Pairing of 18 active protons in the orbits above ¹³²Sn: quasi-spin bounds

Above a frozen core, the model keeps five levels (g7/2, d5/2, d3/2, h11/2, s1/2) at ε = 0, 1, 2.4, 2.8, 3 MeV, with room for Ω = 4, 3, 2, 6, 1 time-reversed pairs. All 18 protons are paired (seniority 0). With p_j pairs in level j, and S₊ = Σ S_j₊ creating a pair in any state,
H = 2 p₂ + 4.8 p₃ + 5.6 p₄ + 6 p₅ − G S₊S₋, G = 0.1 MeV.
Bound the lowest energy E in this sector.

Bounds are rounded outwards (lower ones down, upper ones up), and the terms that go into them to the safe side. Gaps come from the printed numbers, unless stated otherwise.

The levels are quasi-spins 2, 3/2, 1, 3, 1/2, with S_j₊S_j₋ = p_j(Ω_j − p_j + 1). The Fermi sea p = (4, 3, 2, 0, 0) gives E ≤ 15.6 − 0.1·(4·1 + 3·1 + 2·1) = 14.7. The total quasi-spin is ≤ 8, so its Casimir gives S₊S₋ ≤ 9·8 = 72 and E ≥ 15.6 − 0.1·72 = 8.4. The state φ that attains 72 fills each level to 9/16, and has energy (9/16)·55.2 − 7.2 ≤ 23.850.

Schur complement. The state φ draws 9 of 16 places without replacement, so its energy variance is (9·7/15)·[282.24/16 − (55.2/16)²] ≤ 24.0975. Orthogonal to φ the quasi-spin is ≤ 7, so S₊S₋ ≤ 8·7 and H ≥ 15.6 − 0.1·56 = 10. The lower root of (23.85 − E)(10 − E) = 24.0975 gives E ≥ 8.436.

Two-level pieces. Write H as a sum of four pieces, each with one step of the spectrum and a share of G, so that E is at least the sum of their minima. With q pairs above level k, a piece is tridiagonal in q, for two quasi-spins that Perron–Frobenius makes maximal.
k | piece | quasi-spins | q | lowest ≥
1 | 2 q − 0.0001 S₊S₋ | 2, 6 | 5 to 9 | 9.9955
2 | 2.8 q − 0.0662 S₊S₋ | 7/2, 9/2 | 2 to 9 | 3.7794
3 | 0.8 q − 0.0336 S₊S₋ | 9/2, 7/2 | 0 to 7 | −0.5434
4 | 0.4 q − 0.0001 S₊S₋ | 15/2, 1/2 | 0 to 1 | −0.0064
Piece 1 has diagonal (9.9956, 11.9952, 13.9952, 15.9956, 17.9964) and off-diagonal −0.0001·(√168, √252, √240, 12). Shifted by −9.9955, its pivots are 0.000100, 1.98, 4.00, 6.00, 8.0 > 0.
Piece 2 has diagonal (4.0774, 6.2154, 8.6182, 11.2858, 14.2182, 17.4154, 20.8774, 24.6042) and off-diagonal −0.0662·(√147, √288, √375, √384, √315, √192, √63). Shifted by −3.7794, its pivots are 0.298, 0.274, 0.236, 0.533, 7.28, 13.4, 17.0, 21 > 0.
Piece 4 has diagonal (−0.0063, 0.3935) and off-diagonal −0.0001·(√63). Shifted by 0.0064, its pivots are 0.000100, 0.39 > 0.
Summing all four, E ≥ 13.225.

Pair vibrations (RPA). Close the lowest two levels, with seven pairs and energy 6. Let b = S_j₋/√Ω_j above and S_j₊/√Ω_j below. Then b†b is at most the number of excitations and [b, b†] ≤ 1, so Bogoliubov's sum of squares for true bosons, if stable, still bounds H from below. The modes solve
4/z + 3/(z − 2) + 2/(4.8 − z) + 6/(5.6 − z) + 1/(6 − z) = 1/0.1.
At z = 4.1332 the left side is at most 0.96778 + 1.40634 + 2.99941 + 4.09054 + 0.53568 < 1/0.1, so this chemical potential is stable, and the roots below that are ≤ 0.3967 and 2.5687. Their shifts from the closed levels give the zero-point energy, and the two extra pairs count at the chemical potential, so E ≥ 6 + 2·4.1332 − (0.3967 − 0) − (2.5687 − 2) ≥ 13.301.

Barta. No off-diagonal element of H is positive, so E is at least the least local energy Hψ/ψ of any ψ > 0. With the amplitude Π x_j^p_j on each placement of the 9 pairs, Hψ/ψ = Σ 2ε_j p_j − G[9 + (Σ p_j/x_j)(Σ (Ω_j − p_j) x_j)]. For x = 1, 0.706, 0.33, 0.143, 0.109, the five lowest of the 105 fillings p and the highest are
(0, 0, 2, 6, 1): 49.2 − 0.1·(9 + 57.193·6.118) ≥ 13.309
(2, 0, 0, 6, 1): 39.6 − 0.1·(9 + 53.1324·4.778) ≥ 13.313
(4, 3, 2, 0, 0): 15.6 − 0.1·(9 + 14.3099·0.967) ≥ 13.316
(4, 3, 0, 2, 0): 17.2 − 0.1·(9 + 22.2354·1.341) ≥ 13.318
(4, 3, 0, 1, 1): 17.6 − 0.1·(9 + 24.4167·1.375) ≥ 13.342
(0, 3, 2, 4, 0): 38 − 0.1·(9 + 38.282·4.395) ≥ 20.275
So E ≥ 13.309.

The projected BCS state (S₁₊ + 0.62 S₂₊ + 0.13 S₃₊ + 0.054 S₄₊ + 0.041 S₅₊)⁹|0⟩/9! has a squared norm of about 6.99×10⁻⁵, the t⁹ coefficient of (1 + t)⁴ (1 + 0.3844 t)³ (1 + 0.0169 t)² (1 + 0.002916 t)⁶ (1 + 0.001681 t). It has ⟨p⟩ ≈ 3.96, 2.92, 1.15, 0.878, 0.0871 and, from unrounded values, Σ 2ε_j⟨p_j⟩ ≤ 16.81381 and ⟨S₊S₋⟩ ≥ 28.80662, so E ≤ 16.81381 − 0.1·28.80662 ≤ 13.9332. Barta's least and greatest local energies Hψ/ψ for a converged ψ > 0 (105 components, 20 ms) give 13.9208 ≤ E ≤ 13.9209, with ⟨p⟩ ≈ 3.96, 2.92, 1.15, 0.876, 0.0869. That upper bound is a gain of 0.7791 MeV on the sea, of which this projected state misses 1.6%.

The column G = 0.1 gives the gap from each lower bound above to 13.9209, as a share of that gain. The other two use their own gains, and retuned, unrounded bounds.
method | G = 0.025 | G = 0.1 | G = 0.4 | time
Casimir | 7211% | 709% | 89% | <1 ms
Schur | 12130% | 704% | 57% | <1 ms
two-level pieces | 335% | 89% | 7.1% | 90 ms
bosons | 8.8% | 80% | 50% | 90 ms
Barta | 280% | 79% | 9.7% | 60 ms